A one-dimensional cluster A₂BC with contact forces

The real line holds two bosons A of mass 3, one particle B of mass 1 and a fixed centre C. H = Σpᵢ²/2mᵢ + Σgᵢⱼδ(xᵢ − xⱼ) over six pairs (ħ = 1), where g(AA) = −4, g(AB) = −1, g(AC) = −1 and g(BC) = −2. Is A₂BC stable, and where is the bottom E of its spectrum?

Decimal bounds, including those on the margin of stability, are rounded outwards (lower ones down, upper ones up). Percentages come from the printed bounds.

A pair of reduced mass μ has the cusp exp(−κ|x|), with κ = −μg: κ(AA) = 4 × 3/2 = 6, κ(AB) = 1 × 3/4 = 3/4, κ(AC) = 1 × 3 = 3 and κ(BC) = 2 × 1 = 2. So A₂ is bound at −½ × 6 × 4 = −12, AB is bound at −½ × 3/4 × 1 = −3/8, AC is bound at −½ × 3 × 1 = −3/2 and BC is bound at −½ × 2 × 2 = −2.

Share each particle's kinetic energy equally among its attractive pairs (three for A, three for B), which then have reduced masses μ(AA) = 9/2, μ(AB) = 9/4, μ(AC) = 9 and μ(BC) = 3. That gives E ≥ −Σμg²/2 = −213/4 = −53.2500.

Barta: E is at least the least Hψ/ψ of any positive ψ. The product ψ of the six cusps cancels every δ, and decays in each gap at the rate a = Σκ of the pairs spanning it. With vᵢ = −∂ᵢ ln ψ/mᵢ, the six orderings up to reflection have
ordering | a | v | Hψ/ψ = −Σ½mv² | probability, rounded to sum to 1
AABC | 39/4, 15/2, 8 | −13/4, 3/4, −1/2, 0 | −507/32 − 27/32 − 1/8 = −269/16 | 0.1301
AACB | 39/4, 15/2, 7/2 | −13/4, 3/4, 0, 7/2 | −507/32 − 27/32 − 49/8 = −365/16 | 0.2974
ABAC | 39/4, 47/4, 8 | −13/4, −2, 5/4, 0 | −507/32 − 2 − 75/32 = −323/16 | 0.0831
ABCA | 39/4, 47/4, 39/4 | −13/4, −2, 0, 13/4 | −507/32 − 2 − 507/32 = −539/16 | 0.0682
ACAB | 39/4, 47/4, 7/2 | −13/4, 0, 11/4, 7/2 | −507/32 − 363/32 − 49/8 = −533/16 | 0.1898
BAAC | 7/2, 47/4, 8 | −7/2, −11/4, 5/4, 0 | −49/8 − 363/32 − 75/32 = −317/16 | 0.2314
The least value, in ABCA, proves E ≥ −539/16 = −33.6875. The probabilities go as 1/Πa, and averaging with their unrounded values gives E ≤ −130673/5478 ≤ −23.8541.

The v need not be a gradient. Squaring ∂ᵢ + mᵢvᵢ proves E ≥ −max Σ½mv² whenever the separation speeds of two neighbours, before and after their exchange, add up to at least −2g: 8 for AA, 2 for AB, 2 for AC and 4 for BC. The centre C keeps v = 0. The optimum rounds to this, with v reversed and negated in mirror images.
ordering | v | Σ½mv²
AABC | −4.04, −0.04, −0.87, 0 | 24.86325
AACB | −3.63, 0.37, 0, 3.13 | 24.86915
ABAC | −3.8, −2.34, 0.49, 0 | 24.75795
ABCA | −3, −2, 0, 2.49 | 24.80015
ACAB | −2.67, 0, 2.37, 3.37 | 24.79715
BAAC | −3.87, −3.33, 0.67, 0 | 24.79515
In AACB, for instance, AA has 2 × 4 = 8, AC has −0.37 + 2.37 = 2 with ACAB and CB has 3.13 + 0.87 = 4 with AABC. Hence E ≥ −24.86915.

For an upper bound, let the rate in a gap depend freely on the two groups that it separates: a = 9.8 for A–ABC, 3.4 for B–A₂C, 10 for C–A₂B, 9 for A₂–BC and 12 for AB–AC.
ordering | probability, rounded to sum to 1 | v | Σ½mv² | contacts Σga
AABC | 0.1018 | −49/15, 4/15, −1, 0 | 16.61 | −39.2 − 9 − 20 = −68.2
AACB | 0.2994 | −49/15, 4/15, 0, 3.4 | 21.89 | −39.2 − 9 − 6.8 = −55
ABAC | 0.0763 | −49/15, −2.2, 2/3, 0 | 19.09 | −9.8 − 12 − 10 = −31.8
ABCA | 0.0779 | −49/15, −2.2, 0, 49/15 | 34.43 | −9.8 − 24 − 9.8 = −43.6
ACAB | 0.2245 | −49/15, 0, 43/15, 3.4 | 34.11 | −9.8 − 12 − 3.4 = −25.2
BAAC | 0.2201 | −3.4, −43/15, 2/3, 0 | 18.77 | −3.4 − 48 − 10 = −61.4
The unrounded entries give E ≤ −24.2252, and sums of 3, 8 and 24 such functions, with identical particles told apart and then symmetrized, give −24.3335, −24.4662 and −24.5263 (0.88 s).

Against E ≤ −24.5263, relative gaps are 117% for shared kinetic energy, 37% for Barta and 1.2% for the unrounded v, whose bound is −24.8208 (10 ms). Uncertified, the optimum's multipliers (and the trial state) give probability 0.298 (0.295) to AACB, 0.277 (0.249) to ACAB and 0.187 (0.207) to BAAC, the trial state's three likeliest orderings, while ⟨δ⟩ is 6.69 (6.64) for AA, 2.53 (2.48) for AB, 5.90 (5.77) for AC and 3.01 (2.99) for BC.

The same bound on the fragments gives thresholds of at least −18.7500 for B + A₂C, −14 for A₂ + BC, at least −13.5112 for C + A₂B, at least −5.0015 for A + ABC and −15/8 for AB + AC. So A₂BC is stable, by at least 5.7763, or about 24% of |E|.